Searching for the best lower bound from a fixed number of operators: the π electrons of the formamidinium ion with the three bonds at C each 8° out of plane

The formamidinium ion (CH₅N₂⁺, SMILES NC=[NH2+], with its heavy atoms numbered from the left), with the three bonds at C each 8° out of plane. Bond lengths in Å: N1–C, C–N3 1.30. We keep 4 electrons in 3 localized RHF/6-31G* orbitals, and freeze the other 20. Filled in the mean field: 1 = π(N1–C), 2 = π(C–N3). Empty: 3 = π*(N1–C–N3).

Let a_p and b_p remove an up and a down electron from orbital p, and E_pq = a_p†a_q + b_p†b_q. Then H = Σ h_pq E_pq + ½ Σ (pq|rs) (E_pq E_rs − δ_qr E_ps) is defined by these rounded integrals, with h_pq = h_qp and (pq|rs) = (qp|rs) = (rs|pq). Any others are set to zero. That can drop small repulsion integrals, apart from their mean field, which we add to h. With that and the rounding, this H is only a model of the active space. Energies are in millihartree.
h11 = −1823, h22 = −1823, h33 = −1481, h12 = −71, h13 = 4, h23 = 4
(11|11) = 581, (11|22) = 265, (11|33) = 419, (22|22) = 581, (22|33) = 419, (33|33) = 517
(12|12) = 10, (13|13) = 91, (23|23) = 91
(11|12) = −4, (11|13) = 94, (11|23) = −60, (22|12) = −4, (22|13) = −60, (22|23) = 94, (33|12) = 23, (33|13) = −46, (33|23) = −46
(12|13) = −22, (12|23) = −22, (13|23) = 5

E₀ is the lowest energy of this finite-basis H for 4 electrons with total spin 0. ⟨H⟩ is linear in the moments γ_pq = ⟨E_pq⟩ and Γ(pq|rs) = ⟨E_pq E_rs⟩ − δ_qr γ_ps, the spin-free one- and two-electron reduced density matrices (RDMs). As H is real, we can take the state to be real, with γ_pq = γ_qp and Γ(pq|rs) = Γ(rs|pq) = Γ(qp|sr). Minimizing ⟨H⟩ over all values of the moments that meet a chosen set of necessary conditions is a semidefinite program, and gives a lower bound (the variational 2-RDM method, or bootstrap).

Our operators are the excitations E_pq, the triplet excitations M_pq = √6 b_p†a_q, the singlet pairs S_pq = b_q a_p + b_p a_q, the triplet pairs T_pq = √6 a_q a_p, the hole pairs S† and T†, and c_p = √2 a_p and c†. The square roots only clear fractions. Averaging a state over all directions of its spin leaves γ and Γ unchanged, so we always do so, for trial states too. Then γ and Γ determine the averages of our operators' products. Normal ordering gives
⟨E_pq†E_rs⟩ = δ_pr γ_qs + Γ(qp|rs)
⟨M_pq†M_rs⟩ = 3δ_pr γ_qs − Γ(qp|rs) − 2Γ(qs|rp)
⟨S_pq†S_rs⟩ = Γ(pr|qs) + Γ(ps|qr)
For holes, add 2δ_pq w_rs + 2δ_rs w_pq − δ_ps w_rq − δ_rq w_ps to each Γ(pq|rs), where w = δ − γ.

The N-representability conditions that we impose are:
- Sum rules, two for the number of electrons and one for the total spin: R = Σ γ_pp − 4, R_pq = Σ_r Γ(pq|rr) − 3γ_pq and V_pq = Σ_r Γ(pr|rq) are zero.
- Box bounds: 0 ≤ γ_pp ≤ 2, 0 ≤ Γ(pp|qq) ≤ 4, and any other γ is within ±1 and Γ within ±2.
- ⟨A†A⟩ ≥ 0 for each single operator A above.
- The square O†O has ⟨O†O⟩ ≥ 0 for every real combination O of the operators in a chosen basis, so that their moment matrix ⟨A†B⟩ is positive semidefinite. It has a block for each type of operator, and the constant 1 counts as type E. Complete blocks give the P (S, T), Q (S†, T†) and G (E, M) conditions. With only two holes, Q alone would already be exact.

This H is small enough to diagonalize, so we do that first. To make a trial state, we take the main kets of the exact lowest state, and optimize and round their amplitudes. This trial state, which we don't normalize, gives an upper bound. In its kets, pq creates the singlet pair a_p†b_q† + a_q†b_p†, and pp creates a_p†b_p†.
ψ = 500|11 22⟩ − 43|11 33⟩ − 43|22 33⟩ − 9|11 23⟩ − 9|13 22⟩
Its energy is U ≈ −5105.747, and its correlation energy, counted from its first ket, is 15.7. The orbitals hold 1.98, 1.98 and 0.03 electrons, each rounded separately. By the gap we mean U minus the lower bound, and by a gain or loss a rise or fall of the lower bound. We also solve with complete blocks beforehand, and use that bound and E₀ to judge our progress and decide when to stop.

We start with an empty basis. The bound is then −7392.

We may add 8 operators, and want the smallest gap. We first choose them greedily. At each step we look for single operators or small groups that would rule out the current minimizer, and shortlist them, mainly by cheap estimates that use ψ. We try each candidate by solving again, and keep the one that raises the bound most per operator. Those that we show or work through are picked afterwards: the winner, and a sample that favours large gains and violations. Choices are made before rounding, and ties or very near ties are broken arbitrarily. Gains, losses and computed bounds follow from the rounded gaps, so a very small gain or loss shows as zero. Moments, matrix entries, weights and other diagnostics are each rounded from unrounded values, so they can disagree in the last digits, or show as zero when small. Numbers are computed in floating point unless they are called proved. Proved bounds are rounded outwards, and the windows between them come from the printed numbers, as do percentages. By the minimizer we mean the optimal moments, taken near their analytic centre if they aren't unique.

In tables, O combines the new operators, and perhaps some already in the basis, so that its square has a negative average at the minimizer.

Steps 1 and 2, showing only what we keep:
step | gap | add | O | ⟨O†O⟩ | in ψ | gain
1 | 2286 | M11, M13 | M11 − M13 | −16 | <0.1 | 651
2 | 1635 | M22, M23 | M22 − M23 | −16 | <0.1 | 939

The dual solution is a certificate: it writes ⟨H⟩ as the bound plus nonnegative terms, such as weighted squares. A term's slack is its value in ψ, so the slacks add up to the gap and show where the bound, or ψ, falls short. In a tight certificate, an operator's square can therefore have a large weight only if the operator nearly annihilates ψ. A certificate's split into squares isn't unique, so squares that we quote in different places can come from different splits.

Step 3. The gap is 696. We try 22 candidates, and show 8.
Terms with most slack, taking at most one from each block: 91(2 + Γ(13|13)) has 167; 91(2 + Γ(23|23)) has 167.
(a) The minimizer has Γ(12|12) = −2 (0.01 in ψ; coefficient 10 in ⟨H⟩, counting every term with this moment), Γ(13|13) = −2 (−0.17 in ψ; coefficient 91 in ⟨H⟩), Γ(23|23) = −2 (−0.17 in ψ; coefficient 91 in ⟨H⟩), γ11 = 2, γ22 = 2, γ33 = 0, Γ(11|11) = 2, Γ(22|22) = 2 and Γ(33|33) = 0. For O = S11† + S22† + 0.7 S33†,
⟨O†O⟩ = [4 − 4γ11 + 2Γ(11|11)] + [4 − 4γ22 + 2Γ(22|22)] + 0.49[4 − 4γ33 + 2Γ(33|33)] + 4Γ(12|12) + 2.8Γ(13|13) + 2.8Γ(23|23) = 0.00 + 0.00 + 1.96 − 8.00 − 5.60 − 5.60 = −17.24, against 1.1 in ψ.
Adding S11†, S22† and S33† would constrain Γ(13|13), Γ(23|23) and Γ(12|12), whose box-bound terms have slack 167 + 167 + 20 = 354. They gain 367.
(b) The minimizer has Γ(23|32) = 0. For O = E23 + 0.6 E32,
⟨O†O⟩ = [γ33 + Γ(23|32)] + 0.36[γ22 + Γ(23|32)] + 1.2Γ(23|23) = 0.00 + 0.72 − 2.40 = −1.68, against 0.52 in ψ.
Adding E23 and E32 would constrain Γ(23|23), whose box-bound term has slack 167. They gain 155.
Gains from other candidates: M12 → 220; M12 and M21 → 328; M12, M21 and M31 → 520; M12, M21 and M32 → 520; M21 → 220; S13, S22 and S33 → 220.
We keep M12, which moves an electron from π(C–N3) to π(N1–C) and flips its spin. Since M12 puts an electron into the nearly full π(N1–C), it nearly annihilates ψ, and its square averages to only 0.046 there. The new certificate has M12 in the square of M12 + 0.57 M13 + 0.39 M11 + 0.13 M23 + …, with weight 57, and its cross terms with M12 supply all of the coefficient −44 of Γ(12|32) in ⟨H⟩.

Step 4. The gap is 476. We try 22 candidates, and show 12.
(a) The minimizer has Γ(12|12) = −2 (0.01 in ψ; coefficient 10 in ⟨H⟩), γ11 = 2, γ22 = 2, Γ(11|22) = 4 and Γ(12|21) = −2. For O = M12 − M21,
⟨O†O⟩ = [3γ22 − 2Γ(11|22) − Γ(12|21)] + [3γ11 − 2Γ(11|22) − Γ(12|21)] + 6Γ(12|12) = 0.00 + 0.00 − 12.00 = −12.00, against 0.2 in ψ.
Adding M21 would constrain Γ(12|13) and Γ(12|12), whose box-bound terms have slack 88 + 20 = 108. It gains 108.
(b) The minimizer has Γ(12|13) = 2 (0.00 in ψ; coefficient −44 in ⟨H⟩) and Γ(13|13) = −2 (−0.17 in ψ; coefficient 91 in ⟨H⟩). For A = M12, B = M13 and C = M31,
⟨A†A⟩ = 3γ22 − 2Γ(11|22) − Γ(12|21) = 0
⟨A†B⟩ = 3γ23 − 2Γ(11|23) − Γ(12|31) = 0, ⟨B†B⟩ = 3γ33 − 2Γ(11|33) − Γ(13|31) = 0
⟨A†C⟩ = −3Γ(12|13) = −6, ⟨B†C⟩ = −3Γ(13|13) = 6, ⟨C†C⟩ = 3γ11 − 2Γ(11|33) − Γ(13|31) = 6
So O = A − B + C has ⟨O†O⟩ = −18, against 5.0 in ψ.
Adding M31 would constrain Γ(13|13), Γ(12|13) and Γ(13|23), whose box-bound terms have slack 167 + 88 + 20 = 275. It gains 264.
Gains from other candidates: E13, E21 and E31 → 221; M32 → 186; S11, S22 and S33 → 284; S11 and S23 → 84; S12, S22 and S33 → 164; S11† and S22† → 20; S11†, S22† and S23† → 108; S11†, S22† and S33† → 363; S11† and S33† → 171; S22† and S33† → 173.
We keep M31, which moves an electron from π(N1–C) to π*(N1–C–N3) and flips its spin.

Step 5. The gap is 212.1. We try 20 candidates, and show 8.
(a) The minimizer has Γ(23|23) = −2 (−0.17 in ψ; coefficient 91 in ⟨H⟩), γ22 = 1.93, γ33 = 0.20, Γ(22|22) = 1.86 and Γ(33|33) = 0.18. For O = S22† + 0.7 S33†,
⟨O†O⟩ = [4 − 4γ22 + 2Γ(22|22)] + 0.49[4 − 4γ33 + 2Γ(33|33)] + 2.8Γ(23|23) = 0.00 + 1.74 − 5.60 = −3.86, against 1.5 in ψ.
Adding S22† and S33† would constrain Γ(23|23), whose box-bound term has slack 167. They gain 172.8.
(b) The minimizer has Γ(22|33) = 0.26 and Γ(23|32) = −0.13. For O = M23 − 0.7 M32,
⟨O†O⟩ = [3γ33 − 2Γ(22|33) − Γ(23|32)] + 0.49[3γ22 − 2Γ(22|33) − Γ(23|32)] + 4.2Γ(23|23) = 0.21 + 2.65 − 8.40 = −5.54, against 2.2 in ψ.
Adding M32 would constrain Γ(23|23), whose box-bound term has slack 167. It gains 153.7.
(c) For O = E23 + 0.7 E32,
⟨O†O⟩ = [γ33 + Γ(23|32)] + 0.49[γ22 + Γ(23|32)] + 1.4Γ(23|23) = 0.07 + 0.88 − 2.80 = −1.85, against 0.74 in ψ.
Adding E23 and E32 would constrain Γ(23|23), whose box-bound term has slack 167. They gain 139.2.
Gains from other candidates: E13 and E21 → 9.2; M21 → 36.3; S11 and S22 → 1.7; S11† and S22† → 20.0; S12† and S22† → 4.4.
We keep M32, which moves an electron from π(C–N3) to π*(N1–C–N3) and flips its spin.

Step 6. The gap is 58.4. We try 1 candidate.
The minimizer has Γ(12|12) = −2 (0.01 in ψ; coefficient 10 in ⟨H⟩), γ11 = 1.70, γ22 = 1.80, Γ(11|22) = 3.20 and Γ(12|21) = −1.30. For O = M12 − M21,
⟨O†O⟩ = [3γ22 − 2Γ(11|22) − Γ(12|21)] + [3γ11 − 2Γ(11|22) − Γ(12|21)] + 6Γ(12|12) = 0.30 + 0.00 − 12.00 = −11.70, against 0.2 in ψ.
Adding M21 gains 51.9.
We keep M21, which moves an electron from π(N1–C) to π(C–N3) and flips its spin. Since M21 puts an electron into the nearly full π(C–N3), it nearly annihilates ψ, and its square averages to only 0.046 there. The new certificate has M21 in the square of M21 + 0.99 M23 + 0.27 M13 − 0.03 M12 + …, with weight 52, and its cross terms with M21 supply all of the coefficient 10 of Γ(12|12) in ⟨H⟩.

With 8 operators added, the bound is −5112.27 and the gap is 6.52.

Later choices can make earlier ones redundant, so we next try swaps. We take out each of the added operators in turn, try up to 20 likely others in its place, and list the best of them. For up to seven rounds we make the best swap, unless it gains very little. After the first round, a table may show only the best swap and a random sample of the others.

Swap 1. The gap is 6.52.
Terms with most slack: the square of M12 − M21 + 0.78 M13 − 0.78 M23 + … with weight 27 has 4.8.
The off-diagonal moments that lower the minimizer's energy most, relative to ψ, are Γ(13|13) = −0.24 (−0.17 in ψ; coefficient 91 in ⟨H⟩), Γ(23|23) = −0.24 (−0.17 in ψ; coefficient 91 in ⟨H⟩) and Γ(11|13) = −0.049 (−0.035 in ψ; coefficient 188 in ⟨H⟩).
take out | gap without it | put in | gap then
M11 | 571 | M33 | 6.52
M12 | 58.4 | – | –
M13 | 409 | – | –
M21 | 58.4 | – | –
M22 | 571 | M33 | 6.52
M23 | 409 | – | –
M31 | 175.8 | – | –
M32 | 175.8 | – | –
These swaps would gain very little, if anything, so we stop.

A greedy search favours the blocks that it has already opened. So for each block that lacks more than 3 operators at the start, we also try filling it first, and using the others only once it stops gaining. In both stages we undo any last steps that gain little per operator. These are the operators picked, with the gap after each:
Block E first: E13, E23, E32 and E33 → 1790; E11 and E22 → 385; E21 → 214.2; E31 → 50.9.
Block M first: we end with the same operators as the greedy search.
Block S first: S12, S13, S23 and S33 → 1193; S11 → 760; S22 → 198.7; M13 and M23 → 169.9.
Block S† first: S11† and S13† → 1635; S12†, S23† and S33† → 696; S22† → 0.013.
We also try a beam search, with a tighter shortlist. It extends each basis by only its most promising candidates, and keeps the best four such bases of each size, counting those with equal gaps as one. It picks these, with the gap after each: M11 and M13 → 1635; S22† and S23† → 984; S11†, S12† and S13† → 368; S33† → 0.013.

We can also work downwards, by completing blocks and then repeatedly dropping the new operators that the certificate needs least, until few enough are left:
blocks completed | new operators | gap with them all | left after pruning | gap
M | 9 | 6.52 | M12, M13, M21, M22, M23, M31, M32, M33 | 6.52
all | 43 | 0.013 | M23, M33, S11†, S12†, S13†, S22†, S23†, S33† | 0.013
We also try completing block E, but even that doesn't beat the greedy choice, so we don't prune it.

The best choice that we kept is S11†, S12†, S13†, S22†, S23† and S33†, with a gap of 0.013 against the greedy 6.52. It has 0 operators in common with the greedy choice.

Completing every block, which gives all of P, Q and G, would leave a gap of 0.013. Adding the T1 and T2 conditions as well, ⟨O†O + OO†⟩ ≥ 0 for every cubic O, would leave 0.013.

For a proof in whole numbers, we take the conditions that we chose, and leave out operators or split blocks wherever that loses little. We then search for whole numbers near their sum-of-squares certificate for 20⟨H⟩, by lattice reduction and simulated annealing, having found nothing good enough for 10⟨H⟩. Each Gram matrix Z below is given by its lower triangle. It is positive semidefinite, since in Gaussian elimination every pivot is positive, and so Σ Z_AB ⟨A†B⟩ ≥ 0.

S12†: 7808
S11†: 340 5439
S22†: 340 50 5439
S13†: −360 1400 −220 5128
S23†: −360 −220 1400 660 5128
S33†: 50 455 455 0 0 79
Pivots: 7808, 5424, 5424, 4734, 4614, 0.05

Sum rules: −5530 R − 1254 R11 − 400 R12 − 1680 R13 − 1254 R22 − 1680 R23 + 4506 R33 − 3814 V11 − 1120 V12 − 160 V13 − 3814 V22 − 160 V23 + 506 V33
Subtract the averages of all these from 20⟨H⟩. For example, these coefficients of 20⟨H⟩ split as follows:
Γ(11|13): 3760 = 5600 (S†) − 1840 (sum rules)
Γ(11|23): −2400 = −720 (S†) − 1680 (sum rules)
Γ(12|21): 200 = 7808 (S†) − 7628 (sum rules) + 20 (remainder)
Γ(12|23): −880 = −720 (S†) − 160 (sum rules)
Γ(12|31): −880 = −720 (S†) − 160 (sum rules)
Γ(13|13): 1820 = 1820 (S†)
Γ(13|22): −2400 = −720 (S†) − 1680 (sum rules)
Γ(22|23): 3760 = 5600 (S†) − 1840 (sum rules)
Γ(23|23): 1820 = 1820 (S†)
The remainder is −102076 + 20Γ(12|21), which by the box bounds is at least −102116.
So E₀ ≥ −102116/20. The computed bound was −5105.760, so this shorter proof gives up 0.040.

With the trial state, we have proved −5105.800 ≤ E₀ ≤ −5105.746, a window of 0.054, or 0.34% of ψ's correlation energy. Our earlier diagonalization gave E₀ ≈ −5105.759, so the lower bound is off by 0.041 and the upper by 0.013.